From DQG towards DQG+T1+T2, one inequality at a time: bromophosphaethyne (BrCP), (8e, 6o)

The model geometry is linear, with these bond lengths in Å: C–P 1.55; C–Br 1.78. H is the Coulomb Hamiltonian of 8 electrons in the 6 natural orbitals of a ¹A₁ CASSCF/cc-pVDZ solution, with 24 inner orbitals (15 a₁, 1 a₂, 4 b₁, 4 b₂) kept full. This finite model is defined by its integrals in double precision, and its lower bounds say nothing about the continuum.

Orbitals (C2v labels; main atomic weights):
1 (b₁), 2 (b₂): Br 4pπ
3 (b₁), 4 (b₂): π(C–P); P 3p 50%, C 2p 49%
5 (b₁), 6 (b₂): π*(C–P); P 3p 49%, C 2p 48%

The determinant Φ with occupations |222200⟩ lies at −2950.9224 hartree. E is H's lowest singlet eigenvalue, in millihartree (mEh) from there, and −E will be called the correlation energy. Starting from the DQG lower bound, how much does each short violated inequality of type T1 or T2 buy?

Energy bounds are rounded outwards (lower ones down, upper ones up). The gaps and percentages that follow come from the printed numbers.

⟨H⟩ is linear in the one- and two-electron density matrices (the moments), so its minimum under conditions that every state obeys is a lower bound, here certified in interval arithmetic. The minimizing moments are called the optimum. With annihilators a, occupations n = a†a and their total N, ⟨B†B⟩ ≥ 0 for any linear combination B of monomials aa (D), a†a† (Q) or a†a (G). For aaa (T1) or a†aa (T2), the three-electron terms cancel in ⟨B†B + BB†⟩ ≥ 0. The moments are spin-invariant, and obey the sum rules ⟨X(N − 8)⟩ = ⟨XS_z⟩ = 0 for X = 1 or a†a.

Full CI (57 ¹A₁ functions) gives a state Ψ with the leading weights |222200⟩ 0.920, |221111⟩ 0.028, |220220⟩ 0.024, |222002⟩ 0.024, |220022⟩ 0.0029, |222020⟩ 0.00046 and occupations 1.999, 1.999, 1.917, 1.917, 0.083, 0.083. Ψ proves E ≤ −69.886 and is numerically exact, so a lower bound's gap to that is its own slack. DQG gives E ≥ −72.612, a gap of 3.9% of the correlation energy, and DQG+T1+T2 gives E ≥ −70.654 (1.1%, in 0.6 s). Each step below finds a few monomials that expose a violation in the last optimum, imposes the condition on all their combinations (a small block of its matrix), and minimizes again. Progress is given as a share of the way from DQG to DQG+T1+T2. Moments are uncertified, and those of the DQG optimum include the occupations 1.999, 1.999, 1.909, 1.909, 0.091, 0.091.

Step 1. The optimum violates T2 on orbitals 3, 4 [π(C–P)] and 6 [π*(C–P)]. Take B₁ = a†₃↓a₆↓a₄↑ and B₂ = a†₃↑a₆↑a₄↑ (braces are anticommutators).
rounded mean of | Ψ | DQG
{B₁†, B₁} = (1−n₃↓)n₄↑n₆↓ + n₃↓(1−n₄↑)(1−n₆↓) = n₃↓ − n₃↓n₄↑ − n₃↓n₆↓ + n₄↑n₆↓ | 0.0074 | 0.0058
{B₂†, B₂} = (1−n₃↑)n₄↑n₆↑ + n₃↑(1−n₄↑)(1−n₆↑) | 0.0039 | 0.0035
{B₁†, B₂} = −[n₄↑ + (1−n₄↑)]a†₃↑a†₆↓a₆↑a₃↓ = −a†₃↑a†₆↓a₆↑a₃↓ | −0.0044 | −0.0060
In the last column the cross term's size exceeds the Cauchy–Schwarz limit √(0.0058×0.0035) = 0.0045. For B = B₁ + B₂, ⟨B†B + BB†⟩ = 0.0058 + 0.0035 − 2×0.0060 = −0.0027, against 0.0025 in Ψ. Then E ≥ −72.536, up by 0.076, and 3.9% of the way.

Step 2. The optimum violates T1 on orbitals 3, 4 [π(C–P)] and 5, 6 [π*(C–P)]. Take B₁ = a₆↑a₅↑a₃↓ and B₂ = a₆↓a₆↑a₄↑.
rounded mean of | Ψ | after step 1
{B₁†, B₁} = n₃↓n₅↑n₆↑ + (1−n₃↓)(1−n₅↑)(1−n₆↑) = 1 − n₃↓ − n₅↑ − n₆↑ + n₃↓n₅↑ + n₃↓n₆↑ + n₅↑n₆↑ | 0.0066 | 0.0071
{B₂†, B₂} = n₄↑n₆↑n₆↓ + (1−n₄↑)(1−n₆↑)(1−n₆↓) | 0.0011 | −0.0005
{B₁†, B₂} = −[n₆↑ + (1−n₆↑)]a†₃↓a†₅↑a₆↓a₄↑ = −a†₃↓a†₅↑a₆↓a₄↑ | −0.0024 | −0.0050
The last column's −0.0005 for B₂ is already impossible, and the cross term makes it worse. For B = B₁ + 2B₂, ⟨B†B + BB†⟩ = 0.0071 − 4×0.0005 − 4×0.0050 = −0.0149, against 0.0014 in Ψ. Then E ≥ −72.398, up by 0.138, and 11% of the way.

Step 3. The optimum violates T2 on orbitals 3, 4 [π(C–P)] and 5, 6 [π*(C–P)]. Take B₁ = a†₅↓a₆↑a₃↑ and B₂ = a†₃↓a₄↑a₃↑.
rounded mean of | Ψ | after step 2
{B₁†, B₁} = n₃↑(1−n₅↓)n₆↑ + (1−n₃↑)n₅↓(1−n₆↑) = n₅↓ − n₃↑n₅↓ + n₃↑n₆↑ − n₅↓n₆↑ | 0.0484 | 0.0531
{B₂†, B₂} = n₃↑(1−n₃↓)n₄↑ + (1−n₃↑)n₃↓(1−n₄↑) | 0.0065 | 0.0070
{B₁†, B₂} = [n₃↑ + (1−n₃↑)]a†₃↓a†₆↑a₅↓a₄↑ = a†₃↓a†₆↑a₅↓a₄↑ | −0.0177 | −0.0209
In the last column the cross term's size exceeds the Cauchy–Schwarz limit √(0.0531×0.0070) = 0.0193. For B = B₁ + 3B₂, ⟨B†B + BB†⟩ = 0.0531 + 9×0.0070 − 6×0.0209 = −0.0093, against 0.0007 in Ψ. Then E ≥ −72.135, up by 0.263, and 24% of the way.

Step 4. The optimum violates T2 on orbitals 3, 4 [π(C–P)] and 5 [π*(C–P)]. Take B₁ = a†₄↓a₄↑a₃↑ and B₂ = a†₅↓a₅↑a₃↑.
rounded mean of | Ψ | after step 3
{B₁†, B₁} = n₃↑n₄↑(1−n₄↓) + (1−n₃↑)(1−n₄↑)n₄↓ = n₄↓ + n₃↑n₄↑ − n₃↑n₄↓ − n₄↑n₄↓ | 0.0065 | 0.0070
{B₂†, B₂} = n₃↑n₅↑(1−n₅↓) + (1−n₃↑)(1−n₅↑)n₅↓ | 0.0031 | 0.0021
{B₁†, B₂} = [n₃↑ + (1−n₃↑)]a†₄↑a†₅↓a₅↑a₄↓ = a†₄↑a†₅↓a₅↑a₄↓ | 0.0044 | 0.0054
In the last column the cross term's size exceeds the Cauchy–Schwarz limit √(0.0070×0.0021) = 0.0038. For B = B₁ − B₂, ⟨B†B + BB†⟩ = 0.0070 + 0.0021 − 2×0.0054 = −0.0017, against 0.0008 in Ψ. Then E ≥ −72.067, up by 0.068, and 28% of the way.

Step 5. The optimum violates T2 on orbitals 3, 4 [π(C–P)] and 5, 6 [π*(C–P)]. Take B₁ = a†₄↓a₆↑a₃↑ and B₂ = a†₄↓a₅↑a₄↑.
rounded mean of | Ψ | after step 4
{B₁†, B₁} = n₃↑(1−n₄↓)n₆↑ + (1−n₃↑)n₄↓(1−n₆↑) = n₄↓ − n₃↑n₄↓ + n₃↑n₆↑ − n₄↓n₆↑ | 0.0482 | 0.0529
{B₂†, B₂} = n₄↑(1−n₄↓)n₅↑ + (1−n₄↑)n₄↓(1−n₅↑) | 0.0182 | 0.0197
{B₁†, B₂} = [(1−n₄↓) + n₄↓]a†₃↑a†₆↑a₅↑a₄↑ = a†₃↑a†₆↑a₅↑a₄↑ | −0.0296 | −0.0330
In the last column the cross term's size exceeds the Cauchy–Schwarz limit √(0.0529×0.0197) = 0.0323. For B = 2B₁ + 3B₂, ⟨B†B + BB†⟩ = 4×0.0529 + 9×0.0197 − 12×0.0330 = −0.0071, against 0.0014 in Ψ. Then E ≥ −72.025, up by 0.042, and 30% of the way.

Step 6. The optimum violates T2 on orbitals 3, 4 [π(C–P)] and 5, 6 [π*(C–P)]. Take B₁ = a†₃↓a₆↑a₃↑ and B₂ = a†₄↓a₅↑a₃↑.
rounded mean of | Ψ | after step 5
{B₁†, B₁} = n₃↑(1−n₃↓)n₆↑ + (1−n₃↑)n₃↓(1−n₆↑) = n₃↓ − n₃↑n₃↓ + n₃↑n₆↑ − n₃↓n₆↑ | 0.01821 | 0.02122
{B₂†, B₂} = n₃↑(1−n₄↓)n₅↑ + (1−n₃↑)n₄↓(1−n₅↑) | 0.00094 | 0.00034
{B₁†, B₂} = −[n₃↑ + (1−n₃↑)]a†₄↓a†₆↑a₅↑a₃↓ = −a†₄↓a†₆↑a₅↑a₃↓ | 0.00409 | 0.00450
In the last column the cross term's size exceeds the Cauchy–Schwarz limit √(0.02122×0.00034) = 0.00269. For B = B₁ − 4B₂, ⟨B†B + BB†⟩ = 0.02122 + 16×0.00034 − 8×0.00450 = −0.00934, against 0.00053 in Ψ. Then E ≥ −71.942, up by 0.083, and 34% of the way.

Step 7. The optimum violates T2 on orbitals 3, 4 [π(C–P)] and 5, 6 [π*(C–P)]. Take B₁ = a†₃↓a₅↑a₃↑ and B₂ = a†₃↓a₆↑a₄↑.
rounded mean of | Ψ | after step 6
{B₁†, B₁} = n₃↑(1−n₃↓)n₅↑ + (1−n₃↑)n₃↓(1−n₅↑) = n₃↓ − n₃↑n₃↓ + n₃↑n₅↑ − n₃↓n₅↑ | 0.00298 | 0.00274
{B₂†, B₂} = (1−n₃↓)n₄↑n₆↑ + n₃↓(1−n₄↑)(1−n₆↑) | 0.00094 | 0.00079
{B₁†, B₂} = [(1−n₃↓) + n₃↓]a†₃↑a†₅↑a₆↑a₄↑ = a†₃↑a†₅↑a₆↑a₄↑ | −0.00165 | −0.00171
In the last column the cross term's size exceeds the Cauchy–Schwarz limit √(0.00274×0.00079) = 0.00147. For B = B₁ + 2B₂, ⟨B†B + BB†⟩ = 0.00274 + 4×0.00079 − 4×0.00171 = −0.00094, against 0.00014 in Ψ. Then E ≥ −71.934, up by 0.008, and 35% of the way.

Step 8. The optimum violates T2 on orbitals 3, 4 [π(C–P)] and 5, 6 [π*(C–P)]. Take B₁ = a†₆↓a₆↑a₅↑ and B₂ = a†₃↓a₆↑a₄↑.
rounded mean of | Ψ | after step 7
{B₁†, B₁} = n₅↑n₆↑(1−n₆↓) + (1−n₅↑)(1−n₆↑)n₆↓ = n₆↓ + n₅↑n₆↑ − n₅↑n₆↓ − n₆↑n₆↓ | 0.00664 | 0.00833
{B₂†, B₂} = (1−n₃↓)n₄↑n₆↑ + n₃↓(1−n₄↑)(1−n₆↑) | 0.00094 | 0.00087
{B₁†, B₂} = [n₆↑ + (1−n₆↑)]a†₃↓a†₅↑a₆↓a₄↑ = a†₃↓a†₅↑a₆↓a₄↑ | 0.00244 | 0.00299
In the last column the cross term's size exceeds the Cauchy–Schwarz limit √(0.00833×0.00087) = 0.00269. For B = B₁ − 3B₂, ⟨B†B + BB†⟩ = 0.00833 + 9×0.00087 − 6×0.00299 = −0.00178, against 0.00046 in Ψ. Then E ≥ −71.923, up by 0.011, and 35% of the way.

Some later steps, taken in the same way:
step | type | the block's lowest eigenvalue | E ≥ | of the way | gap over −E
10 | T2 | −0.00016 | −71.903 | 36% | 2.9%
15 | T2 | −0.000073 | −71.893 | 37% | 2.9%
20 | T2 | −0.000053 | −71.881 | 37% | 2.9%
30 | T2 | −0.000049 | −71.858 | 39% | 2.8%
40 | T2 | −0.000013 | −71.853 | 39% | 2.8%

At step 10, withdrawing the block of step 1, 2, 3, 4, 5, 6, 7 or 8 would cost under 0.001, under 0.001, 0.087, under 0.001, 0.085, 0.005, 0.006 or 0.022 mEh. After step 40, the whole matrices still have an eigenvalue of −0.00029 in T1 and −0.0029 in T2.